Temple's inequality by Wick ordering in two dimensions

(a) A particle in two dimensions has H = −∇² + V with V = x⁴/5 + x² + xy/4 + y² (ħ²/2m = 1). E₀ is its lowest energy. Enclose E₀ from the mean and variance of H in a Gaussian.
(b) As in (a), with V = x⁴/5 + x² + xy + y².

Bounds are rounded outwards (lower ones down, upper ones up), and energy variances are rounded up. Gaps and percentages come from the rounded numbers as printed.

(a) The ground state is unchanged by every reversal of coordinates that keeps V; let E₁ be the next such level. With V₀ = x² + 49y²/64,
  V − V₀ = (1/5)(x² − 5/6)² + (1/3)(x + 3y/8)² + 3y²/16 − 5/36
V₀'s first such excited state is the one that grows as y² times its Gaussian, at 1 + 7/8 + 7/4 + 7/4 = 43/8, so E₁ ≥ 43/8 − 5/36 > 26/5 = ρ. If E₁ ≥ ρ, then (H − E₀)(H − ρ) ≥ 0, so a state of mean energy η < ρ and variance σ² gives Temple's bounds η − σ²/(ρ − η) ≤ E₀ ≤ η.

If a Gaussian φ² gives x the variance α, the Wick powers :x²: = x² − α, :x³: = x³ − 3αx and :x⁴: = x⁴ − 6αx² + 3α² are orthogonal, with ⟨(:xⁿ:)²⟩ = n!αⁿ. Mixed powers are their products. In them, the constant term of Hφ/φ is η and the rest gives σ².

Take φ = e^(−3x²/4 − y²/2), with variances (1/3, 1/2). Then
  Hφ/φ = x⁴/5 − 5x²/4 + xy/4 + 5/2
    = (1/5):x⁴: − (17/20):x²: + (1/4):xy: + 43/20
  σ² = (1/5)²(8/27) + (17/20)²(2/9) + (1/4)²(1/6) ≤ 0.183
with 88% of that from :x²:. So η = 43/20 and E₀ ≥ 43/20 − 0.183/(26/5 − 43/20) = 209/100 = 2.09.

Take φ = e^(−3x²/5 − y²/2), with variances (5/12, 1/2). Then
  Hφ/φ = x⁴/5 − 11x²/25 + xy/4 + 11/5
    = (1/5):x⁴: + (3/50):x²: + (1/4):xy: + 509/240
  σ² = (1/5)²(625/864) + (3/50)²(25/72) + (1/4)²(5/24) ≤ 0.0433
with 67% of that from :x⁴:. So η = 509/240 and E₀ ≥ 509/240 − 0.0433/(26/5 − 509/240) > 2.1067.

So 2.1067 ≤ E₀ ≤ 2.1209, a gap of 0.67% of the zero-point energy. Numerically (uncertified) E₀ ≈ 2.11537. On the same scale the lower bounds 2.0900 and 2.1067 miss it by 1.2% and 0.41%, and the upper bounds 2.1500 and 2.1209 by 1.6% and 0.26%.

(b) With V₀ = 9x²/16 + 9y²/16,
  V − V₀ = (1/5)(x² − 55/96)² + (2/3)(x + 3y/4)² + y²/16 − 605/9216
V₀'s first such excited state is the one that grows as x² times its Gaussian, at 3/4 + 3/4 + 3/2 + 3/2 = 9/2, so E₁ ≥ 9/2 − 605/9216 > 22/5 = ρ.

Take φ = e^(−x²/2 − y²/2), with variances (1/2, 1/2). Then
  Hφ/φ = x⁴/5 + xy + 2
    = (1/5):x⁴: + (3/5):x²: + :xy: + 43/20
  σ² = (1/5)²(3/2) + (3/5)²(1/2) + (1/4) ≤ 0.49
with 51% of that from :xy:. So η = 43/20 and E₀ ≥ 43/20 − 0.49/(22/5 − 43/20) = 1739/900 > 1.932.

Take φ = e^(−2x²/3 − y²/2), with variances (3/8, 1/2). Then
  Hφ/φ = x⁴/5 − 7x²/9 + xy + 7/3
    = (1/5):x⁴: − (59/180):x²: + :xy: + 2041/960
  σ² = (1/5)²(243/512) + (59/180)²(9/32) + (3/16) ≤ 0.237
with 79% of that from :xy:. So η = 2041/960 and E₀ ≥ 2041/960 − 0.237/(22/5 − 2041/960) > 2.021.

So 2.021 ≤ E₀ ≤ 2.127, a gap of 5.1% of the zero-point energy. Numerically (uncertified) E₀ ≈ 2.0692. On the same scale the lower bounds 1.932 and 2.021 miss it by 6.6% and 2.3%, and the upper bounds 2.150 and 2.127 by 3.9% and 2.8%.